A ladder of bounds on the lowest ¹A₁, ³A₁ and ³B₂ levels of LiHe₂H⁶⁺ (triangle with a long tail, R = 1.25 bohr)

Two electrons move in the continuum around fixed nuclei: He(1), He(2) and Li form an equilateral triangle of side R, and H is a distance 2R beyond Li, on the line from the triangle's centre, where R = 1.25. In atomic units Ĥ = h₁ + h₂ + 1/r₁₂, with h = −∇²/2 − 2/r_He(1) − 2/r_He(2) − 3/r_Li − 1/r_H. Energies omit the nuclear repulsion, 4/1.25 + 2·6/1.25 + 3/2.5 + 2·2/3.637 ≈ 15.100. The point group is C2v, with He(1) at (0, 0.63, −0.85), He(2) at (0, −0.63, −0.85), Li at (0, 0, 0.23) and H at (0, 0, 2.73). In each of the sectors ¹A₁ (totally symmetric), ³A₁ and ³B₂ (transforming like y), the levels are E₀ ≤ E₁ ≤ …, with each multiplet counted once. Enclose E₀.

Bounds are rounded outwards (lower ones and ρ down, upper ones up). Percentage gaps come from the printed numbers.

The simplest bound unites the centres. With the hydrogen-like g_A = −∇²/2 − 8/r_A, h = (1/4)g_He(1) + (1/4)g_He(2) + (3/8)g_Li + (1/8)g_H, so dropping the repulsion and filling each g's shells gives at least −64 for singlets (1s²) and −40 for triplets (1s 2s). The states of h below −1.37 are counted by the eigenvalues above 1 of its Birman–Schwinger kernel. Expanding that in 2024 Sturmians, with a bound on the rest, shows that eigenvalue number 33 is at most 0.982, so there are only 32: 14×a₁ + 8×b₂ + 7×b₁ + 3×a₂. Gaussian orbitals |i⟩ approximate those, and 4×a₁ + b₂ + 2×b₁ + a₂ more allow for correlation. Bounds on their residuals prove h ≥ Σ eᵢ|i⟩⟨i| − 1.37(1 − P), where P projects on all 40. These are the main ones used below, with their radius about the centre of charge, their mean inverse distance from each kind of centre (which shows where they sit) and their e:

orbital | √⟨r²⟩ | ⟨1/r_He(1)⟩ | ⟨1/r_Li⟩ | ⟨1/r_H⟩ | e
1a₁ | 0.641 | 0.95 | 2.73 | 0.37 | −8.291
2a₁ | 1.11 | 1.45 | 1.33 | 0.31 | −6.217
1b₂ | 1.22 | 1.51 | 0.85 | 0.29 | −5.400
3a₁ | 1.7 | 0.58 | 0.91 | 0.49 | −3.610
2b₂ | 1.4 | 0.80 | 0.91 | 0.37 | −3.372
4a₁ | 1.7 | 0.79 | 0.81 | 0.31 | −3.192
5a₁ | 2.3 | 0.57 | 0.57 | 0.59 | −2.927
3b₂ | 2.4 | 0.60 | 0.53 | 0.26 | −2.537

¹A₁ has 18·19/2 (a₁⊗a₁) + 9·10/2 (b₂⊗b₂) + 9·10/2 (b₁⊗b₁) + 4·5/2 (a₂⊗a₂) = 271 configurations. ³A₁ has 18·17/2 (a₁⊗a₁) + 9·8/2 (b₂⊗b₂) + 9·8/2 (b₁⊗b₁) + 4·3/2 (a₂⊗a₂) = 231 configurations. ³B₂ has 18·9 (a₁⊗b₂) + 9·4 (b₁⊗a₂) = 198 configurations. Without repulsion a configuration has its bare energy, the sum of its e. A state with an electron outside P is only known to lie above −8.291 − 1.37 = −9.661, a ceiling on every bound from these orbitals. Bazley's projection restores part of the repulsion: by Cauchy–Schwarz, 1/r₁₂ is at least the operator that is (Q r₁₂ Q)⁻¹ on a set Q of configurations and 0 elsewhere, so that replacement lowers every level.

Alone in Q, a configuration is lifted by 1/⟨r₁₂⟩, which is less than its true ⟨1/r₁₂⟩, while the others stay at their bare energies. The lowest few are:

sector | configuration | bare | ⟨r₁₂⟩ | bare + 1/⟨r₁₂⟩ | ⟨1/r₁₂⟩
¹A₁ | (1a₁)² | −8.291 − 8.291 = −16.582 | 0.8101 | −15.35 | 1.70
¹A₁ | 1a₁ 2a₁ | −8.291 − 6.217 = −14.508 | 1.062 | −13.57 | 1.33
¹A₁ | (2a₁)² | −6.217 − 6.217 = −12.434 | 1.182 | −11.59 | 1.14
¹A₁ | 1a₁ 3a₁ | −8.291 − 3.610 = −11.901 | 1.608 | −11.28 | 0.869
³A₁ | 1a₁ 2a₁ | −8.291 − 6.217 = −14.508 | 1.346 | −13.77 | 0.837
³A₁ | 1a₁ 3a₁ | −8.291 − 3.610 = −11.901 | 1.662 | −11.30 | 0.712
³A₁ | 1a₁ 4a₁ | −8.291 − 3.192 = −11.483 | 1.715 | −10.90 | 0.695
³A₁ | 1a₁ 5a₁ | −8.291 − 2.927 = −11.218 | 2.232 | −10.77 | 0.526
³B₂ | 1a₁ 1b₂ | −8.291 − 5.400 = −13.691 | 1.383 | −12.97 | 0.816
³B₂ | 1a₁ 2b₂ | −8.291 − 3.372 = −11.663 | 1.490 | −10.99 | 0.794
³B₂ | 2a₁ 1b₂ | −6.217 − 5.400 = −11.617 | 1.445 | −10.92 | 0.783
³B₂ | 1a₁ 3b₂ | −8.291 − 2.537 = −10.828 | 2.352 | −10.40 | 0.508

With Q made of all configurations of the lowest orbitals (45 s in all), each sector's first two levels are bounded as follows:

orbitals | size of Q in ¹A₁ | E₀ ≥ | E₁ ≥ | size of Q in ³A₁ | E₀ ≥ | E₁ ≥ | size of Q in ³B₂ | E₀ ≥ | E₁ ≥
1 | 1 | −15.348 | −14.508 | 0 | −14.508 | −11.901 | 0 | −13.691 | −11.663
2 | 3 | −15.299 | −13.473 | 1 | −13.766 | −11.901 | 0 | −13.691 | −11.663
3 | 4 | −15.292 | −13.463 | 1 | −13.766 | −11.901 | 2 | −12.969 | −11.663
4 | 5 | −15.288 | −13.463 | 1 | −13.766 | −11.901 | 2 | −12.969 | −11.663
6 | 10 | −15.259 | −13.457 | 4 | −13.752 | −11.483 | 6 | −12.953 | −10.994
9 | 21 | −15.253 | −13.413 | 12 | −13.736 | −11.290 | 10 | −12.951 | −10.992
13 | 38 | −15.242 | −13.406 | 25 | −13.732 | −11.273 | 23 | −12.937 | −10.988
32 | 175 | −15.228 | −13.386 | 143 | −13.724 | −11.259 | 133 | −12.929 | −10.966
36 | 223 | −15.204 | −13.345 | 187 | −13.715 | −11.254 | 168 | −12.919 | −10.953
40 | 271 | −15.157 | −13.302 | 231 | −13.699 | −11.239 | 198 | −12.915 | −10.951

For a normalized ψ of K symmetrized correlated Gaussians, λ = ⟨Ĥ⟩ is an upper bound and r = (Ĥ − λ)ψ is the residual. If λ < ρ ≤ E₁, then (Ĥ − E₀)(Ĥ − ρ) ≥ 0, which gives Temple's E₀ ≥ λ − ‖r‖²/(ρ − λ). Even with half its kinetic energy, h is certified to stay above −14.3. So with T the electrons' kinetic energy and any s > 0, Ĥ + c ≥ (T + s)/2 for c = 28.6 + s/2. Dividing the product by Ĥ + c discounts the residual's short wavelengths, and gives the weighted bound E₀ ≥ λ − μ(ρ + c)/(ρ − λ) for a certified μ ≥ 2⟨r|(T + s)⁻¹|r⟩. Both norms are rounded up far enough to cover the rounding of λ.

¹A₁ has ρ = −13.302, s = 5 and c = 31.1:

K | λ | ‖r‖² | μ | Temple's bound | weighted bound | seconds
4 | −14.902 | 25.8 | 0.275 | −31.1 | −17.962 | 0.4
8 | −15.023 | 15.9 | 0.0799 | −24.27 | −15.850 | 0.7
16 | −15.052 | 10.7 | 0.0206 | −21.17 | −15.262 | 1.6
32 | −15.0600 | 4.72 | 0.00330 | −17.75 | −15.0935 | 3.8
64 | −15.06115 | 1.71 | 0.000382 | −16.034 | −15.06502 | 8.5
128 | −15.061283 | 0.674 | 3.93×10⁻⁵ | −15.445 | −15.061681 | 26
256 | −15.0612959 | 0.319 | 4.52×10⁻⁶ | −15.243 | −15.0613417 | 100

In the last row ρ − λ = 1.7592959, so the weighted bound subtracts 4.52×10⁻⁶·17.798/1.7592959 ≤ 0.0000458.

³A₁ has ρ = −11.239, s = 5 and c = 31.1:

K | λ | ‖r‖² | μ | Temple's bound | weighted bound | seconds
4 | −13.579 | 22.4 | 0.177 | −23.16 | −15.082 | 0.3
8 | −13.646 | 14.6 | 0.0628 | −19.72 | −14.165 | 0.6
16 | −13.673 | 8.56 | 0.0144 | −17.19 | −13.791 | 1.3
32 | −13.6791 | 3.77 | 0.00265 | −15.23 | −13.7007 | 2.9
64 | −13.68008 | 1.62 | 0.000320 | −14.344 | −13.68269 | 8.8
128 | −13.680199 | 0.736 | 3.68×10⁻⁵ | −13.982 | −13.680499 | 28
256 | −13.6802115 | 0.308 | 4.48×10⁻⁶ | −13.807 | −13.6802480 | 110

In the last row ρ − λ = 2.4412115, so the weighted bound subtracts 4.48×10⁻⁶·19.861/2.4412115 ≤ 0.0000365.

³B₂ has ρ = −10.951, s = 5 and c = 31.1:

K | λ | ‖r‖² | μ | Temple's bound | weighted bound | seconds
4 | −12.713 | 21.2 | 0.254 | −24.8 | −15.618 | 0.3
8 | −12.832 | 16.3 | 0.0941 | −21.50 | −13.840 | 0.6
16 | −12.874 | 8.42 | 0.0214 | −17.26 | −13.099 | 1.4
32 | −12.8831 | 4.06 | 0.00343 | −14.99 | −12.9189 | 3.3
64 | −12.88438 | 1.67 | 0.000475 | −13.749 | −12.88934 | 9.6
128 | −12.884555 | 0.701 | 4.99×10⁻⁵ | −13.248 | −12.885075 | 32
256 | −12.8845718 | 0.327 | 7.56×10⁻⁶ | −13.054 | −12.8846506 | 110

In the last row ρ − λ = 1.9335718, so the weighted bound subtracts 7.56×10⁻⁶·20.149/1.9335718 ≤ 0.0000788.

Here are the lower bounds together. In brackets is each one's gap to the best upper bound, relative to the ionization energy (the ion's ground energy, from a separate trial function, less this level's upper bound: −8.287 + 15.061 = 6.774 for ¹A₁, −8.287 + 13.680 = 5.393 for ³A₁, −8.287 + 12.884 = 4.597 for ³B₂).

method | ¹A₁ | ³A₁ | ³B₂
united centres | −64 (722%) | −40 (488%) | −40 (590%)
bare | −16.582 (22%) | −14.508 (15%) | −13.691 (18%)
Bazley, one configuration | −15.348 (4.2%) | −13.766 (1.6%) | −12.969 (1.8%)
Bazley, 40 orbitals | −15.157 (1.4%) | −13.699 (0.35%) | −12.915 (0.66%)
Temple | −15.243 (2.7%) | −13.807 (2.4%) | −13.054 (3.7%)
weighted | −15.0613417 (0.00068%) | −13.6802480 (0.00068%) | −12.8846506 (0.0017%)
E₀ ∈ | [−15.0613417, −15.0612959] | [−13.6802480, −13.6802115] | [−12.8846506, −12.8845718]

³A₁ − ¹A₁ is in [1.3810479, 1.3811302], and the first row whose bound on ³A₁ proves that order is "bare". ³B₂ − ¹A₁ is in [2.1766453, 2.1767699], and the first row whose bound on ³B₂ proves that order is "bare". Adding at least 15.099 for the centres puts ¹A₁ above 0.037, at least 7.259 above separated ground-state Li⁺ + He²⁺ + He²⁺ + H⁺ (at most −(3 − 5/16)² ≤ −7.222, by a screened 1s² trial function). Adding at least 15.099 for the centres puts ³A₁ above 1.418, at least 7.918 above separated ground-state Li²⁺ + He⁺ + He²⁺ + H⁺ (−9/2 − 2 = −6.5). The lowest triplet is ³A₁, as the same methods give ³B₂ ≥ −12.8846506, ³B₁ ≥ −11.700 and ³A₂ ≥ −10.450. The last trial functions have these means, which are not bounds (Σ runs over the electrons, and equivalent centres are averaged):

state | kinetic energy | r₁₂ | 1/r₁₂ | Σ1/r_He(1) | Σ1/r_Li | Σ1/r_H
¹A₁ | 6.630 | 0.986 | 1.343 | 2.064 | 4.685 | 0.722
³A₁ | 7.673 | 1.40 | 0.802 | 2.379 | 3.987 | 0.678
³B₂ | 7.309 | 1.44 | 0.779 | 2.436 | 3.522 | 0.661